Entropy of a three-colour plaquette model on the square lattice

Each site of the infinite square lattice has one of the colours a, b, c. Counting the distinct colours in it, each 2×2 block has Boltzmann weight 1 with one colour or three colours; and is otherwise forbidden. Bound κ = lim Z^(1/N), where Z sums these weights on a rectangle of N sites with free boundaries. The entropy per site is ln κ.

Bounds are rounded outwards (lower ones down, upper ones up). Gaps and percentages come from the printed numbers.

Let λₙ and μₙ be the growth factors of Z per row on an open strip and on a cylinder, with rows of n sites. Building Z column by column instead uses a matrix S that is symmetric, because the weights are mirror symmetric. Rayleigh's principle for S, with half of a strip as trial vector, gives κ^(n−m) ≥ λₙ/λₘ for odd m < n, and tr Sⁿ gives κⁿ ≤ μₙ for even n (Calkin–Wilf).

Each growth factor is the top eigenvalue of a transfer matrix T. Rows equivalent under spatial symmetry or any permutation of the states form one class. Entry (i, j) sums the weights of all rows of class j that can follow one of class i. Rows that are forbidden, or that nothing can follow, are left out.

Strip of 1, on a alone: λ₁ = 3.
Strip of 2, on aa, ab: T = [1 2; 1 4], so λ₂ = (5 + √17)/2 ≈ 4.5616. Closing it changes nothing, so μ₂ = λ₂.
Strip of 3, on aaa, aab, aba, abc: T = [1 0 2 0; 0 2 2 1; 1 4 4 2; 0 2 2 3] has the characteristic factor x² − 7x − 4, so λ₃ = (7 + √65)/2 ≈ 7.5311.
Cylinder of 3, on aaa, aab, abc: T = [1 0 0; 0 3 0; 0 0 2], so μ₃ = 3.
Strip of 4, on aaaa, aaab, aaba, aabb, aabc, abab, abac, abba, abbc, abca: T = [1 0 0 0 0 2 0 0 0 0; 0 1 1 0 0 2 1 0 0 0; 0 1 2 1 1 2 2 1 1 0; 0 0 2 0 0 0 2 0 1 0; 0 0 1 0 1 0 3 0 1 1; 1 4 4 0 0 4 4 2 2 0; 0 1 2 1 3 2 4 1 1 2; 0 0 2 0 0 2 2 1 0 0; 0 0 2 1 2 2 2 0 1 1; 0 0 0 0 2 0 4 0 1 2] maps (9, 15, 27, 13, 17, 52, 40, 21, 27, 21) to (113, 186, 331, 161, 212, 641, 487, 259, 333, 263), so 487/40 ≤ λ₄ ≤ 113/9. Numerically, λ₄ ≈ 12.293.
Cylinder of 4, on aaaa, aaab, aabb, aabc, abab, abac: T = [1 0 0 0 2 0; 0 2 0 0 2 1; 0 0 0 0 0 2; 0 0 0 3 0 2; 1 8 0 0 4 4; 0 2 2 4 2 3] maps (12, 17, 6, 9, 49, 28) to (110, 160, 56, 83, 456, 264), so 110/12 ≤ μ₄ ≤ 264/28. Numerically, μ₄ ≈ 9.3565.

Each eigenvalue lies between a Rayleigh quotient and the largest ratio (Tv)ᵢ/vᵢ of a positive vector (Collatz–Wielandt), and what follows uses those enclosures unrounded, or the exact values. The table takes the best m, and gives the least gap so far in ln κ over the entropy, Δ ≈ 0.493 per site.
n | m | κ ≥ | κ ≤ | gap/Δ | time
2 | 1 | 1.5205 | 2.1358 | 69% | <0.01 s
3 | 1 | 1.5844 | – | 61% | <0.01 s
4 | 3 | 1.6322 | 1.7490 | 14% | <0.01 s
5 | 3 | 1.6343 | – | 14% | <0.01 s
6 | 5 | 1.6362 | 1.6727 | 4.5% | <0.01 s
7 | 5 | 1.6363 | – | 4.5% | <0.01 s
8 | 7 | 1.6366 | 1.6501 | 1.7% | 0.07 s
9 | 7 | 1.6366 | – | 1.7% | 0.06 s
10 | 9 | 1.6367 | 1.6422 | 0.68% | 0.7 s
11 | 9 | 1.6367 | – | 0.68% | 0.7 s
12 | 11 | 1.6367 | 1.6391 | 0.30% | 11 s

Parity matters here: λ₃/λ₂ = 1.651 exceeds κ and μ₃^(1/3) = 1.442 is below κ.

Altogether 0.4926 ≤ ln κ ≤ 0.4942. Averaging each interaction independently, like Pauling, gives κ ≈ 3 × 13/27 = 1.4444, whose logarithm lies 25% of Δ below the lower bound.